Weighted cluster bounds for the Hubbard model on a chain with pentagons and five sites per cell at n = 1

Spin-½ electrons move on an infinite one-dimensional lattice with sites A, B, C, D and E in each cell. Each cell's bonds, with the far end's cell offset in brackets, are of four types:
  α: A–B, A–E(1)
  β: B–D, D–E
  γ: C–D
  δ: D–D(1)
Coordination numbers are 2 for A, B and E, 1 for C, and 5 for D.

  H = −Σ_bonds t T_ij + Σ_sites U d_i,

with T_ij = Σ_σ (c†_iσ c_jσ + h.c.), n_i = n_i↑ + n_i↓ and d_i = n_i↑ n_i↓. Here t = 1 and U = 1. There is n = 1 electron per site, and e is the ground-state energy per site. How well do clusters of 2 to 7 sites, and stars, bound e from below?

Bounds are rounded outwards (lower ones down, upper ones up), and levels are rounded down unless marked “about”. Unless stated otherwise, gaps and percentages come from the printed numbers.

Single bonds. Sharing each site's terms equally among its bonds writes H − μ Σ n_i, with μ = 0.5, as a sum of two-site operators h.
  α, 2 per cell (1 = A, 2 = B): h = −T_12 + 0.5(d_1 + d_2) − 0.25(n_1 + n_2). With N = 0 to 4 electrons the lowest levels are 0, −1.25, −0.25 − 0.25√65 ≥ −2.2656, −1.25 and 0.
  β, 2 per cell (1 = B, 2 = D): h = −T_12 + 0.5 d_1 + 0.2 d_2 − 0.25 n_1 − 0.1 n_2. The levels are 0, −0.175 − 0.025√1609 ≥ −1.1779, −2.1827, −0.175 − 0.025√1609 ≥ −1.1779 and 0.
  γ, 1 per cell (1 = C, 2 = D): h = −T_12 + d_1 + 0.2 d_2 − 0.5 n_1 − 0.1 n_2. The levels are 0, −0.3 − 0.2√26 ≥ −1.3199, −0.3 − 0.1√409 ≥ −2.3224, −0.3 − 0.2√26 ≥ −1.3199 and 0.
  δ, 1 per cell (1 = D, 2 = D): h = −T_12 + 0.2(d_1 + d_2) − 0.1(n_1 + n_2). The levels are 0, −1.1, −0.1 − 0.1√401 ≥ −2.1025, −1.1 and 0.
A cell has ⟨Σ n_i⟩ = 5, so e ≥ [2 × (−2.2656) + 2 × (−2.1827) − 2.3224 − 2.1025 + 0.5 × 5]/5 = −2.1643.

Stars. Give each site its own terms, with μ = 0.5, and half of each of its bonds. Its neighbours then enter through a single orbital 2, with hopping ½√(Σt²).
  A: Σt² = 2 × 1², so h = −√0.5 T_12 + d_1 − 0.5 n_1, with lowest level −0.25 − 0.25√33 ≥ −1.6862 at N = 2.
  B and E: Σt² = 2 × 1², so h = −√0.5 T_12 + d_1 − 0.5 n_1, with lowest level −0.25 − 0.25√33 ≥ −1.6862 at N = 2.
  C: Σt² = 1², so h = −0.5 T_12 + d_1 − 0.5 n_1, with lowest level −0.25 − 0.25√17 ≥ −1.2808 at N = 2.
  D: Σt² = 5 × 1², so h = −√1.25 T_12 + d_1 − 0.5 n_1, with lowest level −2.5 at N = 2.
So e ≥ [−1.6862 + 2 × (−1.6862) − 1.2808 − 2.5000 + 0.5 × 5]/5 ≥ −1.2679.

Upper bounds come from trial states. Uncorrelated sites, filled at random so as to minimize just the on-site terms, have energy 0. A Hartree–Fock state (local spins up to 0.25, a net spin of 0.10 per site) gives e ≤ −1.0243. Matrix-product states of bond dimension 16, 40 and 100 give e ≤ −1.0186, −1.0364 and −1.0386, the last with Sᶻ = 1/2 per cell. A gap is the distance from a lower bound to −1.0386, relative to the energy 1.0386 gained over the uncorrelated sites.

Anderson's clusters. Averaging a ground state over the lattice's symmetries keeps its energy and gives equivalent terms equal means. The equivalent sites are B ~ E. So if a cluster operator h has the same total coefficient, for each type of term, as one cell of H − μ Σ n_i, then 5e − 5μ = ⟨h⟩, which is at least the lowest level λ of h over all sectors of particle number and Sᶻ. Each bound has its own best μ, and a cluster's means refer to a mixture of the lowest states of h with the right density. Several clusters (I, II, …) may share h, and then their λ add. In equal sharing, each of them counts once for every symmetric copy that it has per cell. The table gives the lower bound on e when each total is shared equally, and when the shares are optimized. Sites are named by position, so B1 is site B of cell 1.
row | sites | shape | bonds | largest sector | equal weights | optimized | gap | seconds
(a) | B0 C0 D0; A0 B0 E1; B0 D0 D1 | path; path; path | 1β 1γ; 2α; 1β 1δ | 9 | −1.5014 | −1.4918 | 44% | 0.1
(b) | A0 B0 D0; C0 D0 D1 | path; path | 1α 1β; 1γ 1δ | 9 | −1.4937 | −1.4819 | 43% | <0.1
(c) | A0 B0 C0 D0; A0 B0 D0 D1 | path; path | 1α 1β 1γ; 1α 1β 1δ | 36 | −1.5563 | −1.5556 | 50% | 0.1
(d) | A0 B0 C0 D0 D1 | tree | 1α 1β 1γ 1δ | 100 | −1.3686 | −1.3607 | 31% | 0.1
(e) | A0 B0 C0 D0 D1 E1 | 5-ring, one dangling site | 2α 2β 1γ 1δ | 400 | −1.2530 | −1.1970 | 15% | 0.4
(f) | A0 B0 C0 D0 C1 D1 E1 | 5-ring, two dangling sites | 2α 2β 2γ 1δ | 1225 | −1.1826 | −1.1826 | 14% | 0.4
With equal weights (c) loses to some smaller cluster.

Number the sites as listed, from 1. Row (a) has bonds β 13, γ 23 in I, α 12 13 in II and β 12, δ 23 in III. Its optimized weights, at μ = 0.5, round to
  h on I = −0.83 T_13 − T_23 + 0.03 d_1 + d_2 + 0.61 d_3 − 0.01 n_1 − 0.5 n_2 − 0.3 n_3.
  h on II = −2(T_12 + T_13)/2 + d_1 + 0.78(d_2 + d_3)/2 − 0.5 n_1 − 0.39(n_2 + n_3)/2.
  h on III = −1.17 T_12 − T_23 + 1.19 d_1 + 0.97 d_2 − 0.58 d_3 − 0.6 n_1 − 0.49 n_2 + 0.29 n_3.
With 0, 1, 2, … electrons the lowest levels are about 0.00, −1.62, −2.99, −3.075, −2.98, −1.61, 0.02 on I; 0.00, −1.77, −3.24, −3.344, −3.24, −1.77, 0.00 on II; 0.00, −1.95, −3.540, −3.540, −3.543, −1.96, −0.02 on III. The proved minima give e ≥ [−3.0747 − 3.3437 − 3.5429 + 0.5 × 5]/5 ≥ −1.4923. A separate certificate, not shown, has less rounded coefficients, and its own minima over all particle numbers give −1.4918.

Row (b) has bonds α 12, β 23 in I and γ 12, δ 23 in II. Its optimized weights, at μ = 0.5, round to
  h on I = −2 T_12 − 2 T_23 + d_1 + 2 d_2 − 0.73 d_3 − 0.5 n_1 − n_2 + 0.36 n_3.
  h on II = −T_12 − T_23 + d_1 + 2.45 d_2 − 0.72 d_3 − 0.5 n_1 − 1.22 n_2 + 0.36 n_3.
The levels are about 0.00, −3.42, −6.260, −6.288, −6.265, −3.43, −0.01 on I; 0.00, −2.20, −3.622, −3.621, −3.622, −2.20, 0.01 on II. The proved minima give e ≥ [−6.2885 − 3.6219 + 0.5 × 5]/5 ≥ −1.4821. A separate certificate with less rounded coefficients gives −1.4819.

Row (d) has bonds α 12, β 24, γ 34, δ 45. Its optimized weights, at μ = 0.5, round to
  h = −2 T_12 − 2 T_24 − T_34 − T_45 + d_1 + 2 d_2 + d_3 + 1.67 d_4 − 0.67 d_5 − 0.5 n_1 − n_2 − 0.5 n_3 − 0.83 n_4 + 0.33 n_5.
The levels are about 0.00, −3.83, −7.12, −8.31, −9.278, −9.303, −9.285, −8.32, −7.12, −3.83, 0.00. The proved minimum gives e ≥ [−9.3032 + 0.5 × 5]/5 ≥ −1.3607.

Row (e) has bonds α 12 16, β 24 56, γ 34, δ 45. In its certificate, at μ = 0.43, h is the sum over rows of the coefficient times the average of the operators.
operators | equal share | mean at equal shares (uncertified) | optimized coefficient, rounded
T_ij on α bonds, total −2:
  T_12 | 1/2 | 1.57 | −1.17
  T_16 | 1/2 | 0.96 | −0.83
T_ij on β bonds, total −2:
  T_24 | 1/2 | 0.83 | −1.74
  T_56 | 1/2 | 1.58 | −0.26
d_i on B and E, total 2:
  d_2 | 1/2 | 0.26 | 1.5
  d_6 | 1/2 | 0.25 | 0.5
d_i on D, total 1:
  d_4 | 1/2 | 0.22 | 1.01
  d_5 | 1/2 | 0.25 | −0.01
n_i on B and E, total −0.86:
  n_2 | 1/2 | 1.09 | −0.81
  n_6 | 1/2 | 1.07 | −0.05
n_i on D, total −0.43:
  n_4 | 1/2 | 0.98 | −0.63
  n_5 | 1/2 | 1.05 | 0.2
The terms that leave no choice add −T_34 − T_45 + d_1 + d_3 − 0.43 n_1 − 0.43 n_3.
The levels are about 0.00, −3.09, −5.83, −7.01, −7.97, −8.132, −8.135, −8.136, −7.70, −6.39, −4.91, −2.27, 0.70. The proved minimum gives e ≥ [−8.1364 + 0.43 × 5]/5 ≥ −1.1973. A separate certificate with less rounded coefficients gives −1.1970. Equal weights let ⟨T_56⟩ exceed ⟨T_24⟩ by 0.75, and the optimum brings both to about 1.25.

Reweighting (e) gains 0.0560, or 26% of its gap at equal weights. By the unrounded bounds of separate runs, reweighting only T_ij gives 86% of that gain, only n_i gives 1% and only d_i gives 1%. Reweighting all but T_ij gives 2%, all but n_i gives 88% and all but d_i gives 91%.

The gap 0.1584 of (e) splits among the terms of H by the difference of their uncertified means:
term | coefficient per site | mean in the bound | in the best trial state | part of the gap
T_ij on α bonds | −0.4 | 1.2617 | 1.3155 | −0.022
T_ij on β bonds | −0.4 | 1.2456 | 0.8904 | 0.142
T_ij on γ bonds | −0.2 | 1.2159 | 1.2190 | −0.001
T_ij on δ bonds | −0.2 | 0.8749 | 0.5554 | 0.064
d_i on A | 0.2 | 0.2312 | 0.2241 | −0.001
d_i on B and E | 0.4 | 0.2878 | 0.2046 | −0.033
d_i on C | 0.2 | 0.0642 | 0.1234 | 0.012
d_i on D | 0.2 | 0.2501 | 0.2364 | −0.003

Result: −1.1826 ≤ e ≤ −1.0386, a gap of 14%. The lower bound comes from row (f), by a separate certificate that is not shown. The best mean-field energy found, −1.0243, is too high by 0.0143 to 0.1583.